One biased qubit and one mode with transverse coupling

With Pauli matrices X, Y, Z and an untruncated oscillator a, in units of a's quantum,
H = 0.5(X + Z) + a†a + 0.5X(a + a†).
Bound the ground energy E from below, by sums of squares and by constraints on the ground state's moments.

Bounds are rounded outwards (lower ones down, upper ones up). Gaps and percentages come from the printed numbers, unless stated otherwise.

H is real. A Ritz state with up to 8 quanta gives E ≤ −0.89568536, which is S ≈ 0.189 below the uncoupled level at −0.707. Dropping the square A†A with A = 0.5X + a leaves −0.25 + 0.5(X + Z), so E ≥ −0.9572, a gap of 0.33 S.

Any other squares A†A may be dropped too, if what remains acts on the qubit alone. Letting A combine a, a† and qubit operators of the same symmetry gives −0.8999, closing 93% of that gap. Further terms in A, the best pair first, with the runners-up in brackets:
Xa and Xa†: −0.8969, 98% closed (in their place, the pair with Za would reach about −0.8978 and that with iYa −0.8999).
iYa and iYa†: −0.895759, 99.9% closed (in their place, the pair with Za would reach about −0.895759).

Pruned and rounded, such a certificate is H = R + Σ Qᵢⱼvᵢ†vⱼ, with Q positive semidefinite and given by its lower triangle:
v = (X, iY, Z, a, a†),
Q = [0.344; −0.25, 0.338; −0.137, 0.25, 0.201; 0.449, −0.08, 0.061, 0.98; 0.051, −0.08, −0.061, 0, 0.02].
Expanding reproduces H's terms with oscillators, here up to adjoints:
Xa: 0.449 + 0.051 = 0.5
a†a: 0.98 + 0.02 = 1
iYa: 0.08 − 0.08 = 0
Za: 0.061 − 0.061 = 0
What remains is R = −0.903, so E ≥ −0.903. This short version closes 88% of the first gap.

Allowing every A that is linear in the oscillator is the same as minimizing ⟨H⟩ over moments of degree 2 with all ⟨A†A⟩ ≥ 0, and gives −0.895759. An eigenstate also has ⟨[H, O]⟩ = 0, which that optimum violates. Of the most violated cases, these four gain most, with shares from unrounded bounds:
[H, Za] = −0.5iY − iYa − Za − i(Ya² + Ya†a) has the mean 0.0021. Imposed alone, it closes 2.3% of what is left.
[H, Xa²] = −a − 2Xa² + iYa² has the mean −0.0027. Imposed alone, it closes 1.7% of what is left.
[H, iYa] = −0.5Z + Xa − Za − iYa − Za² − Za†a has the mean 0.0022. Imposed alone, it closes 1.0% of what is left.
[H, Xa] = −0.5 − Xa + iYa has the mean 6.2e-4. Imposed alone, it closes under 1% of what is left.
A ground state has ⟨O†[H, O]⟩ ≥ 0 as well, since O cannot lower its energy. One case limits the fourth moment:
O = a²: ⟨Xa†²a + 2a†²a²⟩ ≤ 0.

In the table O runs over the products whose commutator fits the degree, and ⟨Oᵢ†[H, Oⱼ]⟩ is a positive matrix.
constraints | moments | lower bound | gap/S | time
degree 2: squares | 13 | −0.895759 | 3.9e-4 | 10 ms
and [H, O] | 13 | −0.895731 | 2.4e-4 | 10 ms
and O†[H, O] | 13 | −0.895731 | 2.4e-4 | 20 ms
degree 4: squares alone | 32 | −0.895759 | 3.9e-4 | 30 ms
and O†[H, O] for O = a² | 32 | −0.8956872 | 9.7e-6 | 20 ms
and [H, O] | 32 | −0.8956868 | 7.6e-6 | 20 ms
and O†[H, O] | 32 | −0.89568537* | 5.3e-8 | 30 ms
*Proved, but the solver was too inaccurate to tell whether these constraints give more.
Squares of degree 4 alone gain nothing, as their quartic terms cannot cancel. The solver's residuals are bounded with the ground state's ‖aᵏψ‖ ≤ 0.5ᵏ, which follows from taking those powers for O. Maximizing ⟨H⟩ under the last row's constraints gives E ≤ −0.8956853 with no trial state.

With ⟨H⟩ held below the Ritz bound, the sixth row encloses these moments of the equal mixture of ground states:
moment | first row's optimum (uncertified) | proved
⟨X⟩ | −0.812 | [−0.8123, −0.8122]
⟨Z⟩ | −0.540 | [−0.5401, −0.5400]
⟨Xa⟩ | −0.400 | [−0.3995, −0.3994]
⟨a²⟩ | 0.200 | [0.1997, 0.1998]
⟨a†a⟩ | 0.180 | [0.1799, 0.1800]